Bazley's projection for a perturbed oscillator in three dimensions

(a) A particle in three dimensions has H = −∇² + V with V = V₀ + P, V₀ = r² and P = 12r⁴/(r² + 1) (ħ²/2m = 1). E₀ is its lowest energy with angular momentum ℓ = 1. Bound E₀ from below using only matrix elements of 1/P.
(b) As in (a), with ℓ = 2.

Bounds are rounded outwards (lower ones down, upper ones up). Gaps and percentages come from the rounded numbers as printed.

(a) Writing ψ = rYf(r), with Y a spherical harmonic, makes f a radial function in 5 dimensions, with ∇²f = f″ + 4f′/r and weight r⁴.

With V₀ alone the levels are eₙ = 4n + 5, so E₀ ≥ 5. As P > 0, Cauchy–Schwarz gives P ≥ Σ|φᵢ⟩(M⁻¹)ᵢⱼ⟨φⱼ| over the first few eigenfunctions, with Mᵢⱼ = (φᵢ, φⱼ/P). This leaves all other levels unmoved. Here 1/P = 1/(12r²) + 1/(12r⁴). In units of ‖φ₀‖², integrals are averages over e^(−r²), with ⟨rⁿ⁺²⟩/⟨rⁿ⟩ = (n + 5)/2.

Start with φ₀ = e^(−r²/2):
  M₀₀ = ⟨1/(12r⁴) + 1/(12r²)⟩ = 1/9 + 1/18 = 1/6
The lowest level moves to 5 + 6 = 11, but e₁ = 9 stays put and caps the bound.

Add φ₁ = (1 − 2r²/5)e^(−r²/2), of energy 9 and squared norm 2/5:
  M₀₁ = ⟨1/(12r⁴) + 1/(20r²) − 1/30⟩ = 1/9 + 1/30 − 1/30 = 1/9
  M₁₁ = ⟨1/(12r⁴) + 1/(60r²) − 4/75 + r²/75⟩ = 1/9 + 1/90 − 4/75 + 1/30 = 23/225
On this span the operator is diag(e) + M⁻¹diag(‖φ‖²) = [[509/19, −180/19], [−450/19, 441/19]]. Its characteristic equation 19E² − 950E + 7551 = 0 has no root below 9.91, which is under e₂ = 13 and so bounds E₀.

Add φ₂ = (1 − 4r²/5 + 4r⁴/35)e^(−r²/2), of energy 13 and squared norm 8/35:
  M₀₂ = ⟨1/(12r⁴) + 1/(60r²) − 2/35 + r²/105⟩ = 1/9 + 1/90 − 2/35 + 1/42 = 4/45
  M₁₂ = ⟨1/(12r⁴) − 1/(60r²) − 67/1050 + 17r²/525 − 2r⁴/525⟩ = 1/9 − 1/90 − 67/1050 + 17/210 − 1/30 = 44/525
  M₂₂ = ⟨1/(12r⁴) − 1/(20r²) − 32/525 + 2r²/35 − 52r⁴/3675 + 4r⁶/3675⟩ = 1/9 − 1/30 − 32/525 + 1/7 − 13/105 + 3/70 = 124/1575
On this span the operator is diag(e) + M⁻¹diag(‖φ‖²) = [[4675/173, −1932/173, 192/173], [−4830/173, 9327/173, −3480/173], [840/173, −6090/173, 6239/173]]. Its characteristic equation 173E³ − 20241E² + 579631E − 4161075 = 0 has no root below 11.02, which is under e₃ = 17 and so bounds E₀.

Upper bound. Take f = (1 + r²)φ with φ = e^(−2r²), where the prefactor cancels the denominator of P. Averaging over the normalized φ², ⟨rⁿ⁺²⟩/⟨rⁿ⟩ = (n + 5)/8, so ⟨r²⟩ = 5/8, ⟨r⁴⟩ = 35/64 and ⟨r⁶⟩ = 315/512. Then
  norm = ⟨r⁴ + 2r² + 1⟩ = 35/64 + 5/4 + 1 = 179/64
  kinetic = ⟨16r⁶ + 16r⁴ + 4r²⟩ = 315/32 + 35/4 + 5/2 = 675/32
  potential = ⟨13r⁶ + 14r⁴ + r²⟩ = 4095/512 + 245/32 + 5/8 = 8335/512
and E₀ ≤ (675/32 + 8335/512)/(179/64) = 19135/1432 < 13.363.

So 11.020 ≤ E₀ ≤ 13.363, a gap of 28% of the shift that P causes (8.34). Numerically (uncertified) E₀ ≈ 13.3351. On the same scale the lower bounds 5.000, 9.000, 9.910 and 11.020 miss it by 100%, 52%, 41% and 28%, and the upper by 0.33%.

(b) Writing ψ = r²Yf(r), with Y a spherical harmonic, makes f a radial function in 7 dimensions, with ∇²f = f″ + 6f′/r and weight r⁶.

With V₀ alone the levels are eₙ = 4n + 7, so E₀ ≥ 7. Here 1/P = 1/(12r²) + 1/(12r⁴). In units of ‖φ₀‖², integrals are averages over e^(−r²), with ⟨rⁿ⁺²⟩/⟨rⁿ⟩ = (n + 7)/2.

Start with φ₀ = e^(−r²/2):
  M₀₀ = ⟨1/(12r⁴) + 1/(12r²)⟩ = 1/45 + 1/30 = 1/18
The lowest level moves to 7 + 18 = 25, but e₁ = 11 stays put and caps the bound.

Add φ₁ = (1 − 2r²/7)e^(−r²/2), of energy 11 and squared norm 2/7:
  M₀₁ = ⟨1/(12r⁴) + 5/(84r²) − 1/42⟩ = 1/45 + 1/42 − 1/42 = 1/45
  M₁₁ = ⟨1/(12r⁴) + 1/(28r²) − 2/49 + r²/147⟩ = 1/45 + 1/70 − 2/49 + 1/42 = 43/2205
On this span the operator is diag(e) + M⁻¹diag(‖φ‖²) = [[521/13, −140/13], [−490/13, 493/13]]. Its characteristic equation 13E² − 1014E + 14481 = 0 has no root below 18.82, but e₂ = 15 stays put and caps the bound.

Upper bound. Take f = (1 + r²)φ with φ = e^(−2r²), where the prefactor cancels the denominator of P. Averaging over the normalized φ², ⟨rⁿ⁺²⟩/⟨rⁿ⟩ = (n + 7)/8, so ⟨r²⟩ = 7/8, ⟨r⁴⟩ = 63/64 and ⟨r⁶⟩ = 693/512. Then
  norm = ⟨r⁴ + 2r² + 1⟩ = 63/64 + 7/4 + 1 = 239/64
  kinetic = ⟨16r⁶ + 16r⁴ + 4r²⟩ = 693/32 + 63/4 + 7/2 = 1309/32
  potential = ⟨13r⁶ + 14r⁴ + r²⟩ = 9009/512 + 441/32 + 7/8 = 16513/512
and E₀ ≤ (1309/32 + 16513/512)/(239/64) = 37457/1912 < 19.591.

So 15.000 ≤ E₀ ≤ 19.591, a gap of 36% of the shift that P causes (12.6). Numerically (uncertified) E₀ ≈ 19.5555. On the same scale the lower bounds 7.000, 11.000 and 15.000 miss it by 100%, 68% and 36%, and the upper by 0.28%.